Weighted clusters for the spin-1/2 ring-exchange model on the square-hexagon-dodecagon lattice, J = (0.5, 1, 0.6), K = 0.5

Spins 1/2 sit on the infinite square-hexagon-dodecagon lattice (4.6.12). Its 2D cell has twelve sites (A1 to A12), and A10(−1,1) is A10 shifted by (−1,1) cells. Each cell's 18 bonds form three symmetry classes:
class 1, J₁ = 0.5: A1–A4, A2–A3, A5–A6, A7–A9, A8–A11, A10–A12 (making dimers)
class 2, J₂ = 1: A1–A2, A3–A4, A5–A11, A6–A8, A7–A10, A9–A12 (making dimers)
class 3, J₃ = 0.6: A1–A5, A2–A10(−1,1), A3–A8(0,1), A4–A9, A6–A7, A11–A12(−1,0) (making dimers)
H = Σ J Sᵢ·Sⱼ + K Σ R counts each bond once, with K = 0.5 and ħ = 1. Each cell has a term R on the rings A1–A2–A3–A4, A5–A6–A8–A11 and A7–A9–A12–A10. It is the cyclic permutation of the four spins plus its inverse. Bound the ground-state energy per site, e.

Bounds are rounded outwards (lower ones down, upper ones up). Gaps and percentages come from the printed numbers.

Let c₁, c₂, c₃ be the means of ⟨S·S⟩ over each class and r that of ⟨R⟩ over the rings. Then e = 0.25 c₁ + 0.5 c₂ + 0.3 c₃ + 0.125 r. One bond has S·S = −3/4, 1/4 at total spin 0, 1, with levels −0.375, 0.125 in class 1; −0.75, 0.25 in class 2; −0.45, 0.15 in class 3. R lies between −2 and 2. Term by term, e ≥ −(1/2) × 0.375 − (1/2) × 0.75 − (1/2) × 0.45 − (1/4) × 1 = −1.0375.

Any state bounds e from above. These repeat a unit along the given cell vectors, perhaps with commuting or disjoint gates on top, so that interval arithmetic can evaluate them on the infinite lattice.
optimized unit | repeated by | e ≤
twelve unentangled spins | (1,0) (0,1) | −0.2625 + 10⁻⁶
one 12-site cluster | (1,0) (0,1) | −0.4624
one 12-site cluster joined by three 4-site gates | (1,0) (0,1) | −0.4668

For Anderson's cluster bound, spread one cell's total couplings, 3 for c₁, 6 for c₂, 3.6 for c₃ and 1.5 for r, over the matching terms in a cluster, to make an operator W. Averaged over its symmetry copies, ⟨W⟩ = 12e in the ground state, so e ≥ λ/12 for its lowest eigenvalue λ. The weights can be tuned, and other terms added with weights that cancel over equivalent places, since neither changes that average. These are six of 48 clusters tried with tuned weights, each the best trade-off of bound and simplicity in its size range, except V, picked as a weaker contrast:
I, A1 with its three neighbours and three further sites: A1, A4, A5, A2, A3, A9, A10(−1,1)
II, a square with its four neighbours: A1, A2, A3, A4, A5, A9, A8(0,1), A10(−1,1)
III, A1 with its three neighbours and seven further sites: A1, A4, A5, A2, A3, A9, A6, A10(−1,1), A11, A8, A8(0,1)
IV, a hexagon with its six neighbours: A1, A4, A9, A7, A6, A5, A2, A3, A8, A10, A11, A12
V, a square with its four neighbours and four further sites: A1, A2, A3, A4, A5, A9, A8(0,1), A10(−1,1), A6, A7, A11(0,1), A12(−1,1)
VI, a square with its four neighbours and eight further sites: A1, A2, A3, A4, A5, A9, A8(0,1), A10(−1,1), A6, A7, A11(0,1), A12(−1,1), A11, A12, A6(0,1), A7(−1,1)

The table has certified lower bounds on e, with the number of free weights in brackets. The gap is from a row's best bound to the best trial state's energy, relative to 0.4981, that state's depth below the infinite-temperature energy 0.03125.
cluster | sites | bonds by class | equal weights | tuned weights | added pair terms | added four-site terms | gap | seconds
I | 7 | 2+2+3 | −0.5258 | −0.5166 (4) | −0.5112 (11) | −0.5112 (53) | 8.9% | 0.1
II | 8 | 2+2+4 | −0.5112 | none free | none free | none free | 8.9% | <0.1
III | 11 | 4+4+4 | −0.5232 | −0.5004 (10) | −0.4935 (35) | not run | 5.4% | 1
IV | 12 | 6+6+3 | −0.5113 | −0.4980 (1) | none free | none free | 6.3% | 0.3
V | 12 | 6+2+6 | −0.5531 | −0.5107 (2) | −0.5041 (5) | −0.4988 (20) | 6.4% | 0.7
VI | 16 | 6+6+6 | −0.6562 | −0.5098 (3) | −0.4969 (11) | not run | 6.0% | 18
On III, tuned weights close 40% of the gap from −0.5232 and added pair terms 12%. The 11 sites of III beat the 12 of V by 0.0053.

Number the sites of IV from 1 to 12. Each row's terms share its weight evenly.
for | terms | equal weight | mean in a ground state of that W | tuned weight
c₁ | 1–2, 3–4, 5–6 | 1.5 | −0.094 | 2.4
c₁ | 7–8, 9–11, 10–12 | 1.5 | −0.429 | 0.6
c₂ | 1–7, 2–8, 3–12, 4–10, 5–9, 6–11 | 6 | −0.265 | 6
c₃ | 1–6, 2–3, 4–5 | 3.6 | −0.419 | 3.6
r | 1–7–8–2, 4–3–12–10, 6–5–9–11 | 1.5 | −1.501 | 1.5
Equal weights let c₁ be −0.429 on 7–8 but −0.094 on the equivalent 1–2. Tuning gives these two terms the weights 0.20 and 0.80, and both means become −0.236 in a mixture of the tuned W's lowest states. For total Sᶻ = 0, 1, 2, 3, 4, W's lowest levels are −5.9757, −5.8388, −5.6385, −5.4587, −2.2822, and no other sector goes below the least of them. With these rounded weights, interval Cholesky factorization proves W ≥ −5.9758, so e ≥ −0.4980.

The best lower bound is the table's entry for III with added pair terms, whose certificate isn't printed. So −0.4935 ≤ e ≤ −0.4668, which is 0.2043 to 0.2310 below the unentangled state's −0.2625. Diagonalizing 12 sites with periods (1,0) (0,1) gives an uncertified −0.4919.
uncertified mean | optimum of cluster III | best trial state | difference × coefficient in e
c₁ | −0.2282 | −0.2383 | −0.0025
c₂ | −0.2773 | −0.2640 | 0.0067
c₃ | −0.2901 | −0.1579 | 0.0397
r | −1.6858 | −1.8235 | −0.0172
The last column adds up to 0.0267, which is cluster III's gap.

Retuning cluster IV, without added terms, at other values of K gives these bounds, beside its uncertified means:
K | e ≥ | c₁ | c₂ | c₃ | r
−0.1 | −0.4764 | −0.26 | −0.62 | −0.21 | 1.48
0.1 | −0.4200 | −0.18 | −0.56 | −0.37 | 0.63
0.3 | −0.4280 | −0.22 | −0.36 | −0.40 | −0.99
0.7 | −0.5853 | −0.24 | −0.27 | −0.25 | −1.82
0.9 | −0.6784 | −0.24 | −0.26 | −0.21 | −1.89
1.3 | −0.8713 | −0.25 | −0.25 | −0.16 | −1.95
Used as a trial state at another K, the original ground state has energy e + (0.25 r)(K − 0.5), which can't be below that row's bound. Since e ≤ −0.4668, K = 0.3 gives r ≤ (−0.4280 + 0.4668)/(−0.05) ≤ −0.776.